Moment hierarchy for the spin-1/2 Heisenberg model on a modulated kagome lattice, J = (0.8, 0.5, 1, 0.5)

Spins 1/2 sit on an infinite kagome lattice with a periodic pattern of couplings. Its 2D cell has six sites (A1 to A4, B, C), and C(−1,0) is C shifted by (−1,0) cells. Each cell's twelve bonds form four symmetry classes:
class 1, J₁ = 0.8: A1–A2, A3–A4 (making dimers)
class 2, J₂ = 0.5: A1–B, A2–B, A3–B, A4–B (making four-arm stars)
class 3, J₃ = 1: A1–C, A2–C(−1,0), A3–C(0,−1), A4–C(−1,−1) (making four-arm stars)
class 4, J₄ = 0.5: A1–A2(1,0), A3–A4(1,0) (making dimers)
H = Σ J Sᵢ·Sⱼ counts each bond once, with ħ = 1. Bound the ground-state energy per site, e.

Bounds and proved ranges are rounded outwards (lower ends down, upper ends up). Gaps and percentages come from the printed numbers.

Let c₁, c₂, c₃, c₄ be the means of ⟨S·S⟩ over each class. Then e = (4/15)c₁ + (1/3)c₂ + (2/3)c₃ + (1/6)c₄. Adding angular momenta shows c₁ + c₃ ≥ −1 on a two-arm star (A1, A2, C), 4c₃ ≥ −3/2 on a four-arm star (C, A1, A2(1,0), A3(0,1), A4(1,1)), 2c₃ + c₄ ≥ −3/4 on a triangle (A1, C, A2(1,0)) and c₁ + 2c₂ ≥ −3/4 on a triangle (A1, A2, B). Multiplying by 0.1, 7/120, 1/6 and 1/6 and summing gives e ≥ −0.4375.

Any state bounds e from above. These repeat a unit along the given cell vectors, perhaps with commuting or disjoint gates on top, so that interval arithmetic can evaluate them on the infinite lattice.
optimized unit | repeated by | e ≤
twelve unentangled spins | (2,0) (0,1) | −0.2046
twelve spins with 24 commuting gates exp(−iθSᶻSᶻ), one a bond, in local axes | (2,0) (0,1) | −0.3232
two 12-site clusters | (3,−1) (1,1) | −0.3159
two 12-site clusters joined by four 4-site gates | (3,−1) (1,1) | −0.3443

The matrix ⟨P†Q⟩ over any list of operators is positive semidefinite in every state. A ground state averaged over symmetries keeps its energy, so entries can be equated under translations and 4 point operations, and many vanish or coincide by spin symmetries and time reversal. Optimizing over the remaining entries, or moments, is a semidefinite program, whose dual certificate is verified in interval arithmetic. Lists are centred on A1, B and C, with 1 included, and reach is the sum of an operator's sites' distances from the centre, in bonds. For example, with A1, A2, B as sites 0 to 2, the matrix's real part, summed over components, includes
P \ Q | S₀ | S₁ | S₂ | iS₀×S₁ | iS₀×S₂
S₀ | 3/4 | c₁ | c₂ | −c₁ | −c₂
S₁ | c₁ | 3/4 | c₂ | c₁ | 0
S₂ | c₂ | c₂ | 3/4 | 0 | c₂
iS₀×S₁ | −c₁ | c₁ | 0 | 3/8 − (1/2)c₁ | (1/2)c₂
iS₀×S₂ | −c₂ | 0 | c₂ | (1/2)c₂ | 3/8 − (1/2)c₂

rung | operators added (how many at each centre) | moments | e ≥ | relative gap to −0.3443 | uncertified c₁, c₂, c₃, c₄ | seconds
1 | Sᵢ to reach 1 (5+5+5) | 12 | −0.6141 | 78% | −0.60, −0.23, −0.75, 0.75 | <0.1
2 | Sᵢ to reach 3 (27+27+27) | 91 | −0.6141 | 78% | −0.60, −0.23, −0.75, 0.75 | <0.1
3 | Sᵢ·Sⱼ on bonds to reach 4 (18+18+18) | 180 | −0.4422 | 28% | −0.67, −0.04, −0.38, 0.00 | <0.1
4 | Sᵢ×Sⱼ on bonds to reach 5 (34+34+34) | 566 | −0.3967 | 15% | −0.50, −0.12, −0.32, −0.03 | 0.2
5 | rank-2 SᵢSⱼ on bonds to reach 4 (18+18+18) | 566 | −0.3967 | 15% | −0.50, −0.12, −0.32, −0.03 | 0.3
6 | products of spins two steps apart to reach 2 (36+36+36) | 1170 | −0.3833 | 11% | −0.50, −0.11, −0.32, 0.01 | 1
7 | three-spin products to reach 2 (24+24+24) | 1334 | −0.3712 | 7.8% | −0.51, −0.09, −0.32, 0.05 | 2
8 | products of spins two steps apart to reach 3 (60+60+60); three-spin products to reach 5 (104+104+104) | 4310 | −0.3676 | 6.8% | −0.51, −0.09, −0.32, 0.06 | 30
Rank 2 is the symmetric traceless part of the tensor product, and pairs two steps apart get all three products. Three-spin products live on connected triples, as Sᵢ(Sⱼ·Sₖ) and Sᵢ·(Sⱼ×Sₖ). The levels of a two-arm star require c₁ + c₃ ≥ −1, but rungs 1, 2 and 3 have −1.35, −1.35 and −1.05. Rung 4 has −0.82.

Starting from rung 7's −0.3712, each group of operators is either dropped or extended by one shell, and the extensions' gains were used to choose rung 8:
operators | e ≥ if dropped | next reach (how many) | moments | e ≥ if extended
Sᵢ | −0.3787 | 4 (45+45+45) | 1785 | −0.3712
Sᵢ·Sⱼ on bonds | −0.3713 | 5 (34+34+34) | 1564 | −0.3712
Sᵢ×Sⱼ on bonds | −0.3809 | 6 (44+44+44) | 1576 | −0.3710
rank-2 SᵢSⱼ on bonds | −0.3712 | 5 (34+34+34) | 1564 | −0.3712
products of spins two steps apart | −0.3724 | 3 (60+60+60) | 1772 | −0.3707
three-spin products | −0.3833 | 3 (56+56+56) | 1514 | −0.3696
Dropping three-spin products costs most, 0.0121 or 45% of that rung's gap. Of the extensions that were run, that of three-spin products gains most, 0.0016 or 5.9% of that rung's gap. Adding Sᵢ·Sⱼ on bonds gained 0.1719 at first, but only 0.0001 of that is lost by dropping them now.

Rung 8 raises the −0.4375 worked out above to −0.3676, with a separate certificate that isn't printed. So −0.3676 ≤ e ≤ −0.3443, which is 0.1397 to 0.1630 below the unentangled state's −0.2046. Diagonalizing 18 sites with periods (3,0) (0,1) gives an uncertified −0.3572. Minimizing and maximizing a mean under rung 7 and e ≤ −0.3443 bounds it too.
symmetry-averaged mean | rung 8, uncertified | best trial state | proved range
c₁ | −0.515 | −0.502 | −0.656 to −0.184
c₂ | −0.089 | −0.070 | −0.263 to 0.027
c₃ | −0.316 | −0.306 | not run
c₄ | 0.059 | 0.101 | −0.248 to 0.240
S·S on A1–A3 (2 steps) | 0.002 | not run | −0.372 to 0.246
S·S on A1–A3(0,1) (2 steps) | 0.137 | not run | ≥ −0.175
S·S on A1–A4(1,0) (3 steps) | −0.008 | not run | ≥ −0.443
S·S on A1–A4(0,1) (3 steps) | −0.150 | not run | not run
S·S on A1–A1(0,1) (4 steps) | −0.0003 | not run | not run

At other values of J₄, rung 7 and a state with commuting gates, its repeating unit and angles chosen afresh for each row, give these bounds, beside the rung's uncertified means:
J₄ | e ≥ | e ≤ | relative gap | c₁ | c₂ | c₃ | c₄ | S·S on A1–A3
−0.1 | −0.3998 | −0.3588 | 11% | −0.45 | −0.11 | −0.35 | 0.19 | 0.005
0.1 | −0.3875 | −0.3460 | 12% | −0.47 | −0.10 | −0.35 | 0.17 | 0.004
0.3 | −0.3773 | −0.3341 | 13% | −0.50 | −0.09 | −0.34 | 0.13 | 0.01
0.7 | −0.3716 | −0.3135 | 19% | −0.47 | −0.11 | −0.29 | −0.06 | 0.02
0.9 | −0.3792 | −0.3105 | 22% | −0.40 | −0.15 | −0.26 | −0.17 | 0.01
1.3 | −0.4154 | −0.3475 | 20% | −0.29 | −0.18 | −0.18 | −0.37 | 0.02